Local-energy lower bounds in the S sector of (d, π⁺, K⁻)

Particle 1 is a deuteron of mass 13.44, 2 is a pion of mass 1, and 3 is a kaon of mass 3.537, idealized as nonrelativistic point charges in continuous space. With ħ, e and the pion's mass set to 1,
H = p₁²/26.88 + p₂²/2 + p₃²/7.074 − 1/r₁ − 1/r₂ + 1/r₁₂,
where r₁ and r₂ are measured from particle 3 and p₃ = −p₁ − p₂.
The S sector has L = 0 and even parity. Its continuum starts at E∞ = −1.40004947…, the 1s energy of (d, K⁻), whose reduced mass is about 2.800. Bound the bottom E₁ of its spectrum from below without knowing any higher level, with gaps relative to |E∞|.

Bounds are rounded outwards (lower ones down, upper ones up). Gaps come from the printed numbers, as does the final percentage, which is rounded up.

Barta's inequality. Take φ = exp(−S), which needn't be normalizable. Writing ψ = φf gives ⟨H⟩ = ∫ |φ|² Σᵢ|∇ᵢf|²/(2mᵢ) + ⟨Hφ/φ⟩, so E₁ is at least the infimum of the local energy Hφ/φ = V + Σᵢ(ΔᵢS − |∇ᵢS|²)/(2mᵢ). The poles of the potential V cancel if S's slope in each distance is exactly that pair's reduced mass times its attraction, here 2.8000990 × 1, (3537/4537) × 1 and −(336/361) × 1. That gives S₀ ≈ 2.80010r₁ + 0.779590r₂ − 0.930748r₁₂ and, with θᵢ the angle at particle i,
Hφ/φ ≈ −2.255 + 0.194 cos θ₁ + 0.726 cos θ₂ − 0.617 cos θ₃.
This is least on a straight line, since a stationary triangle would need all three cosines' coefficients to share a strict sign. With particle 1, 2 or 3 in the middle it is −2.340, −3.404 or −0.718, so E₁ ≥ −3.41. Dropping the repulsion and p₃² gives −7.22, which is worse. From above, 140 Hylleraas terms reach only −1.4000226, so the bound is E₁ ≤ E∞ ≤ −1.4000494.

Cubic corrections. Take S = S₀ + P/(ℓ² + r₁² + r₂²) with ℓ = 1, where the cubic P leaves those slopes unchanged wherever two particles meet. Hφ/φ is concave in P, so the best P solves a convex problem. Its terms were dropped one at a time, always the one least missed on a sample of triangles. The table admits them in the reverse order, and gives the best bound so far:
term added | E₁ ≥ | gap/|E∞|
r₁₂² | −3.41 | 1.4
r₂(r₁² − r₁₂²) | −3.41 | 1.4
r₁³ | −3.07 | 1.2
r₂³ | −2.5 | 0.79
r₁(r₂² − r₁₂²) | −2.383 | 0.70
[r₁r₂(r₁ + r₂ − r₁₂) + r₁₂(r₁² + r₂²)/2] | −2.347 | 0.68
r₁₂³ | −1.942 | 0.39
r₁₂(r₁² − r₂²) | −1.827 | 0.30
r₁² | −1.779 | 0.27
r₂² | −1.768 | 0.26
With all the terms, ℓ = 0.5 gives −1.847, ℓ = 3 gives −1.822 and ℓ = 8 gives −2.381.

Certificates. Clearing denominators turns Hφ/φ − E into a polynomial of degree 11, and its Bernstein coefficients are checked to be nonnegative on boxes of size and shape that cover all triangles, however large. With P's coefficients rounded, which can cost a little,
P = 0.54r₁₂² − 0.92r₁³ − 0.46r₂³ − 0.46r₂(r₁² − r₁₂²) proves E₁ ≥ −2.51;
P = 0.46r₁₂² − 1.2r₁³ − 1.1r₂³ − 0.86r₁₂³ − 1.3r₁(r₂² − r₁₂²) − 1.5r₂(r₁² − r₁₂²) + 1.6[r₁r₂(r₁ + r₂ − r₁₂) + r₁₂(r₁² + r₂²)/2] proves E₁ ≥ −1.964;
P = 0.879r₁² + 0.537r₁₂² − 1.17r₁³ − 1.07r₂³ − 0.792r₁₂³ − 1.36r₁(r₂² − r₁₂²) − 1.16r₂(r₁² − r₁₂²) − 0.527r₁₂(r₁² − r₂²) + 1.39[r₁r₂(r₁ + r₂ − r₁₂) + r₁₂(r₁² + r₂²)/2] proves E₁ ≥ −1.786. On a few triangles, the local energy of S₀ compares as follows with that for the last P, whose three parts use the unrounded slopes:
r₁, r₂, r₁₂ | Hφ/φ for S₀ | S's three slopes | V | terms linear in S | quadratic term | Hφ/φ
0.3, 0.6, 0.3 | −2.34 | 2.94, 0.282, −0.258 | −1.667 | 3.631 | −1.846 | 0.118
0.3, 0.6, 0.6 | −1.73 | 2.94, 0.513, −0.0213 | −3.33 | 4.44 | −1.81 | −0.70
0.3, 1.5, 1.2 | −2.34 | 2.74, −0.119, 0.615 | −3.1667 | 3.5705 | −1.2585 | −0.8547
0.6, 0.3, 0.3 | −3.40 | 2.66, 0.648, −0.429 | −1.667 | 2.563 | −2.310 | −1.414
0.6, 3, 3 | −1.59 | 2.70, −0.184, 0.630 | −1.67 | 1.59 | −1.42 | −1.50
0.9, 1.2, 1.5 | −1.56 | 2.33, 0.267, 0.456 | −1.278 | 0.945 | −1.272 | −1.605
1.2, 1.5, 0.3 | −2.34 | 2.64, −0.0649, −0.372 | 1.83 | 0.09 | −1.37 | 0.55
1.5, 0.6, 1.2 | −2.70 | 1.67, 0.787, 0.177 | −1.50 | 1.97 | −1.13 | −0.66

What holds the cubic bound down at ℓ = 1. The dual optimum (uncertified) is a distribution over the triangles where Hφ/φ is least. Each row merges nearby triangles and shows the heaviest:
weight | r₁, r₂, r₁₂
51% | 0.73, 1.53, 1.95
20% | infinitely large, as 1.00 : 1.00 : ≈ 0 (flat)
17% | ≈ 0, 1.39, 1.39 (flat)
7% | 0.357, 0.357, ≈ 0 (flat)
4% | infinitely large, as 1.00 : ≈ 0 : 1.00 (flat)
1% | 0.790, ≈ 0, 0.790 (flat)
< 1% | all others

Higher degrees. Take S = S₀ + P/(ℓ² + r₁² + r₂²)ⁿ, with P of degree 2n + 1 and ℓ from a coarse scan:
n | coefficients | ℓ | E₁ ≥ | gap/|E∞| | seconds
1 | 10 | 1 | −1.768 | 0.26 | 0.9
2 | 40 | 1 | −1.400699 | 4.6e-4 | 10
3 | 98 | 1 | −1.4000636 | 1.0e-5 | 40
At n = 3 the search stopped at its tolerance, 1e-5 of the energy.
So −1.4000636 ≤ E₁ ≤ −1.4000494. That doesn't decide whether the π⁺ binds, but any binding is under 0.0011% of |E∞|.